Testing a local energy with a kink for a quadratic-plus-quartic potential on the line

(a) A particle on the line has H = −d²/dx² + V with V = x⁴/4 − x²/4 (ħ²/2m = 1). E₀ is its lowest energy. It is claimed that ξ = exp(|x|/4 − x²/3) has Hξ/ξ ≥ C = 19/40 for x ≠ 0, and hence that E₀ ≥ C. Check the argument and its conclusion.
(b) As in (a), with ξ = exp(|x|/2 − 15x²/32) and C = 27/40.
(c) As in (a), with ξ = exp(3|x|/2 − 14x²/15) and C = −23/60.

Bounds are rounded outwards (lower ones down, upper ones up). Gaps and percentages come from the rounded numbers as printed.

(a) The ground state has no node, so work among even states. By symmetry all formulas are written for x > 0.

With W = −ξ′/ξ = 2x/3 − 1/4 and U = V + W′ − W²,
  W′ = 2/3 and W² = 4x²/9 − x/3 + 1/16
  U = x⁴/4 − 25x²/36 + x/3 + 29/48
  U − 19/40 = x⁴/4 − 25x²/36 + x/3 + 31/240 = x(x − 1)²(x/4 + 1/2) + (1/18)(x − 3/2)² + 1/240 ≥ 0
so the premise is right. But W jumps from 1/4 to −1/4 at the origin, which adds −(1/2)δ(x) to U. The argument proves only H + (1/2)δ(x) ≥ 19/40.

Let E₁ be the next level in this sector. The harmonic potential V₀ = x² has levels eₙ = 4n + 1. Since
  V − V₀ + 25/16 = x⁴/4 − 5x²/4 + 25/16 = (1/4)(x² − 5/2)² ≥ 0
min–max gives E₁ ≥ 5 − 25/16 = 55/16 > 10/3. If E₁ ≥ ρ, then (H − E₀)(H − ρ) ≥ 0, so a state of mean energy η < ρ and variance σ² gives Temple's bounds η − σ²/(ρ − η) ≤ E₀ ≤ η.

For ψ = φ = e^(−x²/2), (H − 1)ψ = (x⁴/4 − 5x²/4)φ. Averaging over the normalized φ², ⟨xⁿ⁺²⟩/⟨xⁿ⟩ = (n + 1)/2, so ⟨x²⟩ = 1/2, ⟨x⁴⟩ = 3/4, ⟨x⁶⟩ = 15/8 and ⟨x⁸⟩ = 105/16. Then
  (ψ, (H − 1)ψ) = ⟨x⁴/4 − 5x²/4⟩ = 3/16 − 5/8 = −7/16
  ‖(H − 1)ψ‖² = ⟨x⁸/16 − 5x⁶/8 + 25x⁴/16⟩ = 105/256 − 75/64 + 75/64 = 105/256
so η = 1 − 7/16 = 9/16 and σ² = 105/256 − (7/16)² = 7/32. Thus E₀ ≥ 9/16 − (7/32)/(10/3 − 9/16) = 147/304 > 0.4835. That exceeds C, so the conclusion happens to be true.

So 0.4835 ≤ E₀ ≤ 0.5625, a gap of 14% of the zero-point energy (0.577). Numerically (uncertified) E₀ ≈ 0.51478. On the same scale the lower bound misses it by 5.4%, and the upper by 8.3%. C = 0.475 lies below the numerical E₀ by 6.9% of that scale.

(b) With W = −ξ′/ξ = 15x/16 − 1/2 and U = V + W′ − W²,
  W′ = 15/16 and W² = 225x²/256 − 15x/16 + 1/4
  U = x⁴/4 − 289x²/256 + 15x/16 + 11/16
  U − 27/40 = x⁴/4 − 289x²/256 + 15x/16 + 1/80 = x(x − 5/4)²(x/4 + 5/8) + (11/256)(x − 5/11)² + 51/14080 ≥ 0
so the premise is right. But W jumps from 1/2 to −1/2 at the origin, which adds −δ(x) to U. The argument proves only H + δ(x) ≥ 27/40.

The state ψ = e^(−ax²/2) has ⟨xⁿ⁺²⟩/⟨xⁿ⟩ = (n + 1)/(2a), and kinetic energy a/2. So ⟨H⟩ = a/2 + 3/(16a²) − 1/(8a), which has a minimum near a = 0.817, and a = 3/4 gives E₀ ≤ 3/8 + 1/3 − 1/6 = 13/24 < 0.542. That is less than C, so the conclusion is false.

A valid lower bound. For real W(x), integrating ‖ψ′ + Wψ‖² by parts gives H = A†A + U, with A = d/dx + W and U = V + W′ − W² (W(0) = 0 leaves no boundary term). As A†A ≥ 0, E₀ ≥ inf U, and a number lies under U if the difference can be written with no negative term. With W = bx² + ax, U = (1/4 − b²)x⁴ − 2abx³ − (a² + 1/4)x² + 2bx + a, and inf U is largest near a = 0.426 and b = 0.218. For W = x²/4 + 5x/12,
  W′ = x/2 + 5/12 and W² = x⁴/16 + 5x³/24 + 25x²/144
  U = 3x⁴/16 − 5x³/24 − 61x²/144 + x/2 + 5/12
  U − 5/12 = 3x⁴/16 − 5x³/24 − 61x²/144 + x/2 = x(x − 4/3)²(3x/16 + 215/768) + (3/256)x(x − 4/9)² ≥ 0
so E₀ ≥ 5/12 > 0.416.

So 0.416 ≤ E₀ ≤ 0.542, a gap of 22% of the zero-point energy (0.577). Numerically (uncertified) E₀ ≈ 0.5148. On the same scale the lower bound misses it by 17%, and the upper by 4.7%. C = 0.675 lies above the numerical E₀ by 28% of that scale.

(c) With W = −ξ′/ξ = 28x/15 − 3/2 and U = V + W′ − W²,
  W′ = 28/15 and W² = 784x²/225 − 28x/5 + 9/4
  U = x⁴/4 − 3361x²/900 + 28x/5 − 23/60
  U + 23/60 = x⁴/4 − 3361x²/900 + 28x/5 = (1/4)x²(x − 7/3)² + (7/6)x(x − 2293/1050)² + 34151x/945000 ≥ 0
so the premise is right. But W jumps from 3/2 to −3/2 at the origin, which adds −3δ(x) to U. The argument proves only H + 3δ(x) ≥ −23/60.

With W = ax, U = x⁴/4 − (a² + 1/4)x² + a, and inf U is largest near a = 0.500. For W = x/2,
  W′ = 1/2 and W² = x²/4
  U = x⁴/4 − x²/2 + 1/2
  U − 1/4 = x⁴/4 − x²/2 + 1/4 = (1/4)(x² − 1)² ≥ 0
so E₀ ≥ 1/4 = 0.25. That exceeds C, so the conclusion happens to be true.

Upper bound. The mean energy of any trial state is at least E₀. The state ψ = e^(−ax²/2) has ⟨xⁿ⁺²⟩/⟨xⁿ⟩ = (n + 1)/(2a), and kinetic energy a/2. So ⟨H⟩ = a/2 + 3/(16a²) − 1/(8a), which has a minimum near a = 0.817, and a = 3/4 gives E₀ ≤ 3/8 + 1/3 − 1/6 = 13/24 < 0.5417.

A more flexible state does better. Take ψ = (1 + 3x²/8)φ with φ = e^(−5x²/8), so that ψ′/φ = −15x³/32 − x/2. Averaging over the normalized φ², ⟨xⁿ⁺²⟩/⟨xⁿ⟩ = 2(n + 1)/5, so ⟨x²⟩ = 2/5, ⟨x⁴⟩ = 12/25, ⟨x⁶⟩ = 24/25 and ⟨x⁸⟩ = 336/125. Then
  norm = ⟨9x⁴/64 + 3x²/4 + 1⟩ = 27/400 + 3/10 + 1 = 547/400
  kinetic = ⟨225x⁶/1024 + 15x⁴/32 + x²/4⟩ = 27/128 + 9/40 + 1/10 = 343/640
  potential = ⟨9x⁸/256 + 39x⁶/256 + x⁴/16 − x²/4⟩ = 189/2000 + 117/800 + 3/100 − 1/10 = 683/4000
and E₀ ≤ (343/640 + 683/4000)/(547/400) = 11307/21880 < 0.5168.

So 0.2500 ≤ E₀ ≤ 0.5168, a gap of 46% of the zero-point energy (0.577). Numerically (uncertified) E₀ ≈ 0.51478. On the same scale the lower bound misses it by 46%, and the upper bounds 0.5417 and 0.5168 by 4.7% and 0.35%. C ≈ −0.38333 lies below the numerical E₀ by 156% of that scale.